A lower bound worked in full for HNSH with its H1–N–S–H2 dihedral at 90°, (3e, 3o)

The model geometry is planar Cs, with these bond lengths in Å: N–S 1.65; N–H1 1.03; S–H2 1.36. Angles: H1–N–S 104°, H2–S–N 97°. Dihedral: H1–N–S–H2 180°. From there the two halves turn rigidly about N–S, until the dihedral H1–N–S–H2 is 90°. H is the Coulomb Hamiltonian of 3 electrons in the 3 natural orbitals of a doublet CASSCF/cc-pVDZ solution, with 11 inner orbitals kept full.

Orbitals (main atomic weights):
1: σ(N–S); N 2p 51%, S 3p 41%
2: N 2p
3: σ*(N–S); S 3p 45%, N 2p 31%

With E_pq = Σ_σ a†_pσ a_qσ, and leaving out the constant energy of the nuclei and inner orbitals, H = Σ h_pq E_pq + ½ Σ (pq|rs)(E_pq E_rs − δ_qr E_ps). The integrals below, rounded to whole millihartrees (mEh), define this finite model, whose lower bounds say nothing about the continuum. Those not related to them by permutation symmetry are zero.
h₁₁ = −1821, h₂₂ = −1504, h₃₃ = −1058, h₁₂ = −12, h₁₃ = −242, h₂₃ = 6
(11|11) = 623, (22|22) = 642, (33|33) = 640, (11|22) = 513, (11|33) = 611, (22|33) = 527
(12|12) = 31, (13|13) = 167, (23|23) = 26
(11|12) = 5, (11|13) = 93, (11|23) = −1, (12|13) = 5, (12|22) = 7, (12|23) = 22, (12|33) = 3, (13|22) = 161, (13|23) = −3, (13|33) = 102, (22|23) = −5, (23|33) = −2

Enclose its lowest doublet energy E by a trial state and a certificate short enough to check.

Energy bounds are rounded outwards (lower ones down, upper ones up), and floors on eigenvalues and the certificate's constant are rounded down. Gaps come from the printed energies.

The determinant Φ with occupations |210⟩ has E₀ = 2h₁₁ + h₂₂ + (11|11) + 2(11|22) − (12|12) = −3528. These orthogonal functions have its spin:
E₃₁²Φ/2, with coupling to Φ (13|13) = 167, lies −2h₁₁ + 2h₃₃ − (11|11) + (33|33) − 2(11|22) + 2(22|33) + (12|12) − (23|23) = 1576 above it
E₃₂E₂₁Φ, with squared norm 2 and coupling to Φ h₁₃ + (11|13) + (12|23) + (13|22) = 34
On Φ and these, H − E₀ has the lower triangle [0; 167, 1576; 34, −23, 1446]. The coefficients 1, −0.11, −0.02 give E ≤ −3528 − 18.5532/1.0129 ≤ −3546.31. Full CI, which is numerically exact, gives E ≤ −3546.830, so the correlation energy E₀ − E is 18.830 mEh.

On 3 electrons, H is a sum over pairs of K = (h + h′)/2 + v, where h and h′ act on the pair's two electrons and v is their repulsion. A doublet has on average 1.5 singlet and 1.5 triplet pairs. Each costs at least K's lowest eigenvalue for its spin (the D condition). The normalized pair 11 has 2×(−1821)/2 + 623 = −1198.0, and 12 has (−1821 − 1504)/2 + 513 ± 31. Here are K's blocks, as rounded lower triangles, each with a floor on its eigenvalues that was proved by exact elimination.
Singlet 11, 12, 13, 22, 23, 33: [−1198.0; −1.4, −1118.5; −39.6, 7.0, −661.5; 31.0, 1.4, 31.1, −862.0; 7.1, 62.0, −6.0, −2.8, −728.0; 167.0, −4.2, −26.9, 26.0, 1.4, −418.0] ≥ −1236.3
Triplet 12, 13, 23: [−1180.5; −3.0, −995.5; −18.0, 0, −780.0] ≥ −1181.4
So E ≥ −1.5×1236.3 − 1.5×1181.4 ≥ −3626.6, a gap of 424% of the correlation energy.

Holes give the Q condition. The full shell has the Fock elements F₁₁ = −1821 + 623 + 2×513 − 31 + 2×611 − 167 = 852, F₂₂ = −1504 + 642 + 2×513 − 31 + 2×527 − 26 = 1161, F₃₃ = −1058 + 640 + 2×611 − 167 + 2×527 − 26 = 1665, F₁₂ = 9, F₁₃ = 253 and F₂₃ = −8, and the energy tr(h + F) = −705. Its 3 holes have −F for h and the same repulsion, and form 1.5 singlet and 1.5 triplet pairs.
Singlet 11, 12, 13, 22, 23, 33: [−229.0; 0.7, −462.5; −47.4, 8.0, −480.5; 31.0, 3.5, 31.1, −519.0; 7.1, 56.5, −4.5, −1.4, −860.0; 167.0, −4.2, −34.6, 26.0, 2.8, −1025.0] ≥ −1060.6
Triplet 12, 13, 23: [−524.5; −2.0, −814.5; −12.5, 1.5, −912.0] ≥ −912.5
So E ≥ −705 − 1.5×1060.6 − 1.5×912.5 ≥ −3664.7, a gap of 626%.

Subtracting squares first does better. Let γ_pq = ⟨E_pq⟩ and Γ_pq,rs = Σ_στ ⟨a†_pσ a†_qτ a_sτ a_rσ⟩ = Γ_qp,sr = Γ_rs,pq in a real state, so that ⟨H⟩ = Σ h_pq γ_pq + ½ Σ (pr|qs) Γ_pq,rs. ‖B‖² is ⟨B†B⟩ summed over any spin components, P†_pq = a†_p↑a†_q↓ + a†_q↑a†_p↓ (one term if p = q), and σ_pq = a†_p σ a_q with Pauli's matrices.
s₁ = ‖P†₁₃‖² = 2 − γ₁₁ − γ₃₃ + Γ₁₃,₁₃ + Γ₁₃,₃₁
s₂ = ‖σ₁₃ − 0.1σ₃₁ + 0.09σ₁₁ − 0.05σ₂₂‖² = 0.0543γ₁₁ + 0.0075γ₂₂ + 3γ₃₃ + 0.54γ₁₃ − 0.0243Γ₁₁,₁₁ + 0.009Γ₁₂,₁₂ + 0.018Γ₁₂,₂₁ − 2.02Γ₁₃,₁₃ − 1.01Γ₁₃,₃₁ − 0.0075Γ₂₂,₂₂ − 0.486Γ₁₁,₁₃ + 0.6Γ₁₁,₃₃ + 0.18Γ₁₂,₂₃ + 0.09Γ₁₂,₃₂
s₃ = ‖P†₁₁ + 0.23P†₂₂ + 0.11P†₃₃ + 0.04P†₂₃‖² = 1.0682 − γ₁₁ − 0.0545γ₂₂ − 0.0137γ₃₃ − 0.0272γ₂₃ + 0.5Γ₁₁,₁₁ + 0.02645Γ₂₂,₂₂ + 0.0016Γ₂₃,₂₃ + 0.0016Γ₂₃,₃₂ + 0.00605Γ₃₃,₃₃ + 0.23Γ₁₁,₂₂ + 0.08Γ₁₁,₂₃ + 0.11Γ₁₁,₃₃ + 0.0184Γ₂₂,₂₃ + 0.0253Γ₂₂,₃₃ + 0.0088Γ₂₃,₃₃
s₄ = ‖P†₂₂ + 0.65P†₁₂‖² = 1.845 − 0.4225γ₁₁ − 1.4225γ₂₂ − 1.3γ₁₂ + 0.4225Γ₁₂,₁₂ + 0.4225Γ₁₂,₂₁ + 0.5Γ₂₂,₂₂ + 1.3Γ₁₂,₂₂

In ⟨H⟩ − 266.7s₁ − 220.4s₂ − 119s₃ − 1.6s₄, these coefficients change:
constant: −2×266.7 − 1.0682×119 − 1.845×1.6 ≥ −663.47
γ₁₁: −1821 + 266.7 − 0.0543×220.4 + 119 + 0.4225×1.6 ≈ −1446.59
γ₂₂: −1504 − 0.0075×220.4 + 0.0545×119 + 1.4225×1.6 ≈ −1496.89
γ₃₃: −1058 + 266.7 − 3×220.4 + 0.0137×119 ≈ −1450.87
γ₁₂: −24 + 1.3×1.6 = −21.92
γ₁₃: −484 − 0.54×220.4 ≈ −603.02
γ₂₃: 12 + 0.0272×119 ≈ 15.24
Γ₁₁,₁₁: 311.5 + 0.0243×220.4 − 0.5×119 ≈ 257.36
Γ₁₂,₁₂: 513 − 0.009×220.4 − 0.4225×1.6 ≈ 510.34
Γ₁₂,₂₁: 31 − 0.018×220.4 − 0.4225×1.6 ≈ 26.36
Γ₁₃,₁₃: 611 − 266.7 + 2.02×220.4 ≈ 789.51
Γ₁₃,₃₁: 167 − 266.7 + 1.01×220.4 ≈ 122.9
Γ₂₂,₂₂: 321 + 0.0075×220.4 − 0.02645×119 − 0.5×1.6 ≈ 318.71
Γ₂₃,₂₃: 527 − 0.0016×119 ≈ 526.81
Γ₂₃,₃₂: 26 − 0.0016×119 ≈ 25.81
Γ₃₃,₃₃: 320 − 0.00605×119 ≈ 319.28
Γ₁₁,₁₃: 186 + 0.486×220.4 ≈ 293.11
Γ₁₁,₂₂: 31 − 0.23×119 = 3.63
Γ₁₁,₂₃: 10 − 0.08×119 = 0.48
Γ₁₁,₃₃: 167 − 0.6×220.4 − 0.11×119 = 21.67
Γ₁₂,₂₂: 14 − 1.3×1.6 = 11.92
Γ₁₂,₂₃: 44 − 0.18×220.4 ≈ 4.33
Γ₁₂,₃₂: 322 − 0.09×220.4 ≈ 302.16
Γ₂₂,₂₃: −10 − 0.0184×119 ≈ −12.19
Γ₂₂,₃₃: 26 − 0.0253×119 ≈ 22.99
Γ₂₃,₃₃: −4 − 0.0088×119 ≈ −5.05
Sharing each, unrounded, among its equal moments gives new integrals, and a new K.
Singlet 11, 12, 13, 22, 23, 33: [−931.88; −0.68, −935.04; −5.94, 7.81, −536.32; 3.63, 0.68, 31.11, −859.48; 0.34, 2.49, −5.48, −3.23, −921.26; 21.67, −4.24, −68.95, 22.99, 1.82, −812.31] ≥ −935.82
Triplet 12, 13, 23: [−987.76; −2.19, −782.13; 1.84, 0.52, −972.88] ≥ −988.01
So E ≥ −663.47 − 1.5×935.82 − 1.5×988.01 ≥ −3549.22, a gap of 13%, and with the short trial state −3549.22 ≤ E ≤ −3546.31.

What each square buys, with the weights optimized afresh each time:
square | E ≥ with those up to it | E ≥ with all but it
s₁ | −3587.4 | −3592.2
s₂ | −3556.6 | −3587.3
s₃ | −3550.1 | −3556.2
s₄ | −3549.2 | −3550.1

A semidefinite program over all squares of aa, a†a† and a†a (DQG) certifies −3547.258 (a gap of 2.3%, in 0.04 s). Adding T1 and T2′, the sums of two squares of cubic operators whose three-electron terms cancel, gives −3546.831 (exact but for rounding).